The mixture A₃B₃C₂ in a one-dimensional trap, with contact forces

Three bosons A of mass 4, three bosons B of mass 2 and two bosons C of mass 1 move in ℝ, each with p²/2m + ½mx² (ħ = ω = 1). A pair at distance r has V = 0.1δ(r) for AA, V = 0.2δ(r) for AB, V = 0.4δ(r) for AC, V = 0 for BB, V = −0.3δ(r) for BC and V = 0.1δ(r) for CC. E is the ground-state energy.

Bounds, including those on the pairs' levels, are rounded outwards (lower ones down, upper ones up); a tiny safety margin can shift even round values. The gap and percentages come from the printed numbers.

The total mass is 12 + 6 + 2 = 20. Post's identity makes H − 1/2 a sum of pair terms ½wp² + ½kr² + V, with k = mm′/20 and w = (m + m′)²/(20mm′). For gδ(r) the lowest level is η√(wk), where 2Γ(¾ − η/2)/Γ(¼ − η/2) = −γ and γ = g/(w³k)^¼.
pair | number | k | w | √(wk) | γ | η | level ≥
AA | 3 | 4/5 | 1/5 | 0.4000 | 0.3536 | 0.6743 | 0.2697
AB | 9 | 2/5 | 9/40 | 0.3000 | 0.7698 | 0.8267 | 0.2480
AC | 6 | 1/5 | 5/16 | 0.2500 | 1.431 | 0.9907 | 0.2476
BB | 3 | 1/5 | 1/5 | 0.2000 | 0 | 0.5000 | 0.0999
BC | 6 | 1/10 | 9/40 | 0.1500 | −1.633 | −1.2525 | −0.1879
CC | 1 | 1/20 | 1/5 | 0.1000 | 0.7071 | 0.8067 | 0.0806
So E ≥ 0.5 + 3 × 0.2697 + 9 × 0.2480 + 6 × 0.2476 + 3 × 0.0999 − 6 × 0.1879 + 0.0806 = 4.2796.

The internal kinetic energy of A₃, B₃ and C₂ can be reshared, since any normalized mix of pᵢ − P/N, pⱼ − P′/N′ and two species' relative momentum is conjugate to r, with P and P′ their total momenta. A share s from N bosons of total mass M gives like pairs w = 4s/M, and n unlike pairs √w = Σ√(s(N − 1)²/Mn) + √((M + M′)²/20MM′n). A gives 0.527 (was 3/5) to AA, 0.309 (was 3/10) to AB and 0.164 (was 1/10) to AC; B gives 0.352 (was 3/5) to AB, 0.188 (was 3/10) to BB and 0.46 (was 1/10) to BC; C gives 0.277 (was 3/5) to AC, 0.683 (was 3/10) to BC and 0.04 (was 1/10) to CC (0.10 s to optimize).
pair | w, rounded down | √(wk) | γ | η | level ≥
AA | 0.527 × 1/3 ≥ 0.17566 | 0.3749 | 0.3897 | 0.6895 | 0.2584
AB | [√(0.309 × 1/27) + √(0.352 × 2/27) + √(1/40)]² ≥ 0.18195 | 0.26978 | 0.9027 | 0.86620 | 0.2336
AC | [√(0.164 × 1/18) + √(0.277 × 1/12) + √(49/720)]² ≥ 0.25832 | 0.2273 | 1.651 | 1.0307 | 0.2342
BB | 0.188 × 2/3 ≥ 0.12533 | 0.1583 | 0 | 0.5000 | 0.0791
BC | [√(0.46 × 1/9) + √(0.683 × 1/12) + √(2/45)]² ≥ 0.45625 | 0.2136 | −0.9610 | −0.2971 | −0.0635
CC | 0.04 × 2 ≥ 0.080000 | 0.06325 | 1.40585 | 0.9857 | 0.0623
Now E ≥ 0.5 + 3 × 0.2584 + 9 × 0.2336 + 6 × 0.2342 + 3 × 0.0791 − 6 × 0.0635 + 0.0623 = 4.7014.

From above take exp(−½Σar²), with a = 0.71 for AA, 0.25 for AB, 0.061 for AC, 0.22 for BB, 0.21 for BC and 0.049 for CC. A pair has ⟨r²⟩ = (1/2)R and ⟨δ⟩ = 1/√(πR), where R is its resistance in a network of conductances a. Modes within A have stiffness 3 × 0.71 + 3 × 0.25 + 2 × 0.061 = 3.002, within B have stiffness 3 × 0.25 + 3 × 0.22 + 2 × 0.21 = 1.83 and within C have stiffness 3 × 0.061 + 3 × 0.21 + 2 × 0.049 = 0.911. Energies are rounded up.
pair | R | (1/4)a(1/m + 1/m′) | (1/4)kR | ⟨V⟩ | all such pairs
AA | 2/3.002 ≈ 0.6662 | 0.0888 | 0.1333 | 0.0692 | 0.8739
AB | (2/3)/3.002 + (2/3)/1.83 + 1/2.5336 ≈ 0.9811 | 0.0469 | 0.0982 | 0.1140 | 2.3319
AC | (2/3)/3.002 + (1/2)/0.911 + 1/1.174 ≈ 1.623 | 0.0191 | 0.0812 | 0.1772 | 1.6650
BB | 2/1.83 ≈ 1.093 | 0.0550 | 0.0547 | 0 | 0.3291
BC | (2/3)/1.83 + (1/2)/0.911 + 1/1.57479 ≈ 1.5482 | 0.0788 | 0.0388 | −0.1360 | −0.1104
CC | 2/0.911 ≈ 2.195 | 0.0245 | 0.0275 | 0.0381 | 0.0901
With the centre of mass, E ≤ 5.6796.

So 4.7014 ≤ E ≤ 5.6796. The gap 0.9782 is 31% of the trial state's Σ|⟨V⟩| = 3.15, and resharing closed 30% of Post's. Gaussians of the unrounded widths overshoot the reshared levels by totals of 0.0300 for AA, 0.2247 for AB, 0.3840 for AC, 0.0128 for BB, 0.2399 for BC and 0.0124 for CC, leaving 0.0744 for the trial state's extra kinetic energy and rounding. Repulsion wins, as E is above the free 4.

Changing only AB gives:
V for AB | A's share to AB | Post | reshared | upper
−0.2δ(r) | 0.617 | 1.800 | 2.264 | 3.346
0.1δ(r) | 0.276 | 3.903 | 4.335 | 5.149
0.4δ(r) | 0.408 | 4.777 | 5.178 | 6.642